Ground-state bootstrap of an anharmonic well in a magnetic field

A spinless particle of unit mass and charge moves in ℝ², with ħ = 1, in a uniform field B = 4 across the plane. H = ½(p − A)² + V, with A = ½B(−y, x) and
  V = 0.5(x² + y²) + (x²y − y³/3) + 0.1(x⁴ + y⁴).
Bound the ground energy E₀ on both sides.

Bounds, including those on V and trial energies, are rounded outwards (lower ones down, upper ones up). Widths, growth factors and percentages come from the printed numbers, and keep two significant digits.

Expanded,
  H = 0.5p_x² + 0.5p_y² − 2xp_y + 2yp_x + 0.1x⁴ + 0.1y⁴ + x²y − (1/3)y³ + 2.5x² + 2.5y².
Means are averaged over the symmetry x → −x with complex conjugation. The equations of motion are
  i[H, x] = p_x + 2y
  i[H, y] = p_y − 2x
  i[H, p_x] = 2p_y − 0.4x³ − 2xy − 5x
  i[H, p_y] = −2p_x − 0.4y³ − x² + y² − 5y
and stationarity gives
  O = x: ⟨p_x⟩ + 2⟨y⟩ = 0
  O = p_y: −2⟨p_x⟩ − 0.4⟨y³⟩ − ⟨x²⟩ + ⟨y²⟩ − 5⟨y⟩ = 0
  O = xy: ⟨xp_y⟩ + ⟨yp_x⟩ − 2⟨x²⟩ + 2⟨y²⟩ = 0
  O = xp_x: ⟨p_x²⟩ + 2⟨xp_y⟩ + 2⟨yp_x⟩ − 0.4⟨x⁴⟩ − 2⟨x²y⟩ − 5⟨x²⟩ = 0
  O = yp_y: ⟨p_y²⟩ − 2⟨xp_y⟩ − 2⟨yp_x⟩ − 0.4⟨y⁴⟩ − ⟨x²y⟩ + ⟨y³⟩ − 5⟨y²⟩ = 0
No operator lowers the ground energy, so ⟨O†[H, O]⟩ ≥ 0:
  O = x − iy: −⟨xp_y⟩ + ⟨yp_x⟩ + 2⟨x²⟩ + 2⟨y²⟩ + 1 ≥ 0
  O = p_x + ip_y: −2⟨p_x²⟩ − 2⟨p_y²⟩ + 0.4⟨x³p_y⟩ − 0.4⟨y³p_x⟩ − ⟨x²p_x⟩ + 2⟨xyp_y⟩ + ⟨y²p_x⟩ + 5⟨xp_y⟩ − 5⟨yp_x⟩ + 0.6⟨x²⟩ + 0.6⟨y²⟩ + 5 ≥ 0
  O = p_x − ip_y: 2⟨p_x²⟩ + 2⟨p_y²⟩ − 0.4⟨x³p_y⟩ + 0.4⟨y³p_x⟩ + ⟨x²p_x⟩ − 2⟨xyp_y⟩ − ⟨y²p_x⟩ − 5⟨xp_y⟩ + 5⟨yp_x⟩ + 0.6⟨x²⟩ + 0.6⟨y²⟩ + 5 ≥ 0
  O = p_x − ix: −⟨p_x²⟩ + 2⟨xp_y⟩ − 2⟨yp_x⟩ − 0.4⟨x⁴⟩ − 2⟨x²y⟩ − 4.4⟨x²⟩ + ⟨y⟩ + 3 ≥ 0
  O = p_y − iy: −⟨p_y²⟩ + 2⟨xp_y⟩ − 2⟨yp_x⟩ − 0.4⟨y⁴⟩ − ⟨x²y⟩ + ⟨y³⟩ − 4.4⟨y²⟩ − ⟨y⟩ + 3 ≥ 0
Products of x and p are Weyl-ordered.

The lowest Landau level and V ≥ −0.001, which a sum of squares proves, give E₀ ≥ 1.999. With mixed moments, H equals 2.233 + v†Gv, where the positive pivots of G's Gaussian elimination show that it is a sum of squares:
  v = (ip_y, p_x, y², ixy, x², y, ix, 1), G = [0.5, 0.4463, −0.07443, 0, 0.09848, 1.12, −1, −0.00542; 0.4463, 0.5, 0, −0.1244, 0, 1, −1.12, 0; −0.07443, 0, 0.1, −0.08128, −0.0789, −1/6, 0.0004, −0.005258; 0, −0.1244, −0.08128, 0.1578, 0.1076, −0.0004, 0.279, −0.005923; 0.09848, 0, −0.0789, 0.1076, 0.1, 0.221, −0.0005, −0.004763; 1.12, 1, −1/6, −0.0004, 0.221, 2.510516, −2.241, −0.01223; −1, −1.12, 0.0004, 0.279, −0.0005, −2.241, 2.509526, 0.00003; −0.00542, 0, −0.005258, −0.005923, −0.004763, −0.01223, 0.00003, 0.007], pivots ≈ 0.50, 0.10, 0.045, 0.0055, 0.0036, 0.0016, 5.7×10⁻⁴, 0.0046
So E₀ ≥ 2.233.

By themselves, squares O†O with O above weight 2 add nothing, since their leading terms can't cancel. They count in the rows that impose both ⟨O†O⟩ ≥ 0 and ⟨O†[H, O]⟩ ≥ 0. The weights are 1 for x and y and 2 for each momentum. The table has the least and greatest ⟨H⟩ that the constraints allow, for all O up to a weight, from exactly checked semidefinite duals. The width between them is relative to E₀ − min V ≈ 2.25.

constraints | free moments | lower | upper | width | seconds
squares only | 16 | 2.2387 | none | — | 0.01
both, weight 2 | 13 | 2.2387 | 2.95 | 0.32 | 0.02
both, weight 3 | 27 | 2.24564 | 2.38 | 0.060 | 0.07
both, weight 4 | 43 | 2.246311 | 2.24709 | 3.5×10⁻⁴ | 0.3
both, weight 5 | 70 | 2.24634110 | 2.24634208 | 4.4×10⁻⁷ | 2

A trial state with 46 oscillator states a mode gives E₀ ≤ 2.24634116. With constraints left out at weight 4, each bound's distance from the opposite end of the best interval, [2.24634110, 2.24634116], grows by the factor in brackets:

restriction | lower | upper
momenta appear in no product | 2.2451 (×41) | 2.88 (×850)
no product of two momenta | 2.246273 (×2.3) | 2.2493 (×4.0)
no O above weight 2 mixes variables | 2.24612 (×7.3) | 2.276 (×40)
⟨O†[H, O]⟩ ≥ 0 only to weight 3, stationarity kept | 2.24573 (×20) | 2.343 (×130)
⟨O†O⟩ only to weight 3 | 2.24616 (×6.0) | 2.2548 (×11)

With ⟨H⟩ at most the trial state's energy, the constraints bound other means, beside uncertified values.

mean of | certified at weight 4 | an optimum with squares only
L = xp_y − yp_x | [0.0879, 0.0922] | 0.058
x² + y² | [0.4866, 0.4888] | 0.48
y | [−0.01809, −0.01749] | −0.0030
x² − y² | [0.01135, 0.01229] | 0.0037
(x² + y²)² | [0.524, 0.540] | 0.29

The trial states (x + iy)ᵐ exp(−(x² + y²)/4v) have energies
  m = 0: 0.25/v + 5v + 0.6v² ≤ 2.266 at v = 0.22
  m = 1: 0.5/v − 2 + 10v + 1.8v² ≤ 2.560 at v = 0.22
At B = 0, weight 4 and a trial state put the ground energy in [1.05828, 1.05841], so the diamagnetic shift is in [1.187931, 1.188062]. Keeping the zero-field state adds B²⟨x² + y²⟩/8 ≈ 2.051, which is 73% above the shift's upper bound. In other fields, at weight 4:

B | E₀ | ⟨xp_y − yp_x⟩
2 | [1.44269, 1.44354] | [0.0902, 0.0985]
6 | [3.16702, 3.16797] | [0.068, 0.102]
8 | [4.1257, 4.1270] | [0.053, 0.113]